Weighted Anderson clusters for a spin-(½, ½, ½, 2, 3/2) Heisenberg branched chain with five sites and one pendant spin per cell

Each cell n ∈ ℤ has spins aₙ, bₙ, cₙ, dₙ and fₙ of lengths ½, ½, ½, 2 and 3/2 (ħ = 1), and

H = Σₙ [1.5 aₙ·bₙ + aₙ·cₙ + cₙ·aₙ₊₁ + 0.5 bₙ·dₙ + dₙ·fₙ].

Bound the ground-state energy per cell, e, by sharing each coupling among its copies in a finite cluster, equally and then optimally.

Gaps and percentage ranges come from the printed, rounded bounds, and the ranges are rounded outwards (lower ends down, upper ends up).

If the translates of K add up to H, then e is at least K's lowest level. All bounds are verified and rounded outwards. On the consecutive sites a₁, b₁, c₁, d₁, f₁, a₂ (written a₁…a₂), equal shares give

K = (3/2) a₁·b₁ + a₁·c₁ + c₁·a₂ + (1/2) b₁·d₁ + d₁·f₁.

The lowest sectors of K begin at −6.697 for total spin ½ (10 multiplets), −5.705 for 3/2 (15), −4.199 for 5/2 (15) and −2.068 for 7/2 (11). So e ≥ −6.697.

On a₁…b₂, equal shares give

K = (3/4) (a₁·b₁ + a₂·b₂) + a₁·c₁ + c₁·a₂ + (1/2) b₁·d₁ + d₁·f₁.

The lowest sectors of K begin at −6.774 for total spin 0 (10 multiplets), −6.352 for 1 (25), −5.386 for 2 (30) and −3.778 for 3 (26). So e ≥ −6.774.

The lowest multiplet has ⟨a₁·b₁⟩ = −0.22 and ⟨a₂·b₂⟩ = −0.64. To first order, moving part of a positive coupling to a copy with a higher mean raises the level. Optimizing and rounding gives

K = 1.25 a₁·b₁ + 0.25 a₂·b₂ + a₁·c₁ + c₁·a₂ + 0.5 b₁·d₁ + d₁·f₁.

The lowest sectors of K begin at −6.6555 for total spin 0, −6.549 for 1, −5.546 for 2 and −4.025 for 3. So e ≥ −6.656.

Matrix-product states of bond dimension χ give e ≤ −5.586 (χ = 2), −6.295 (χ = 4), −6.408 (χ = 8), −6.423 (χ = 16) and −6.426 (χ = 32 to 48). For 9 of the 14 clusters tried, picked by their results, the table has the lower bound with equal shares, that level's total spin, and the bound with optimized shares. A gap is the distance to −6.426 as a fraction of |e| ≈ 6.426.

cluster | spins | states | equal shares | total spin | gap | optimized | gap | time
a₁…a₂ | 6 | 320 | −6.697 | ½ | 4.2% | −6.697 | 4.2% | 0.02 s
c₁…d₂ | 7 | 1600 | −6.594 | degenerate | 2.6% | −6.594 | 2.6% | 0.02 s
a₁…c₂ | 8 | 1280 | −6.570 | ½ | 2.2% | −6.546 | 1.9% | 0.05 s
f₁…b₃ | 8 | 2560 | −6.774 | 3/2 | 5.4% | −6.656 | 3.6% | 0.07 s
b₁…d₂ | 8 | 3200 | −6.650 | 1 | 3.5% | −6.594 | 2.6% | 0.07 s
c₁…f₂ | 8 | 6400 | −6.516 | degenerate | 1.4% | −6.510 | 1.3% | 0.1 s
d₁…a₃ | 8 | 6400 | −6.712 | degenerate | 4.5% | −6.697 | 4.2% | 0.1 s
a₁…d₂ | 9 | 6400 | −6.560 | 3/2 | 2.1% | −6.530 | 1.6% | 0.2 s
a₁…f₂ | 10 | 25600 | −6.550 | 0 | 1.9% | −6.508 | 1.3% | 0.8 s

So −6.508 ≤ e ≤ −6.426. The lower bound comes from the row a₁…f₂, whose shares are listed below. The cluster d₁…a₃, which cuts c₁·a₂, b₁·d₁ on the left and a₃·b₃, a₃·c₃ on the right, leaves an optimized gap of 0.271, which is 3.2 times the 0.084 of c₁…f₂, which cuts a₁·c₁, b₁·d₁ on the left and c₂·a₃ on the right. On a₁…c₂ optimizing gains 0.024. With the rest kept equal, reweighting aₙ·bₙ alone recovers 62% of the unrounded gain; aₙ·cₙ alone, 99% (separate gains need not add up).

On a₁…f₂, the rounded shares below, listed from left to right, prove e ≥ −6.508. At the optimum, some state of the lowest level gives all copies of a term one mean. The means are uncertified.

term | copies' means at equal shares | new shares | common mean at the optimum | trial state
aₙ·bₙ | −0.50, −0.28 | 0.06, 1.44 | −0.357 | −0.393
aₙ·cₙ | −0.35, −0.38 | 0.11, 0.89 | −0.424 | −0.367
cₙ·aₙ₊₁ | −0.51 | 1 | −0.427 | −0.377
bₙ·dₙ | −1.04, −1.32 | 0.01, 0.49 | −1.256 | −1.203
dₙ·fₙ | −4.49, −4.49 | 0, 1 | −4.493 | −4.492

The classical energy is −4.375, so fluctuations deepen it by 46.8 to 48.8%. Linear spin-wave theory gives −6.2892, above [−6.508, −6.426].

With coupling J on aₙ·cₙ, cₙ·aₙ₊₁ and dₙ·fₙ, the cluster a₁…b₂ has these rounded best shares. The upper bounds use χ ≤ 16.

J | equal-share bound | shares of aₙ·bₙ | e ≥ | e ≤
0.25 | −2.772 | 1.25, 0.25 | −2.649 | −2.580
0.5 | −4.084 | 1.25, 0.25 | −3.964 | −3.836
1.5 | −9.495 | 1.25, 0.25 | −9.376 | −9.056
2 | −12.228 | 1.25, 0.25 | −12.107 | −11.710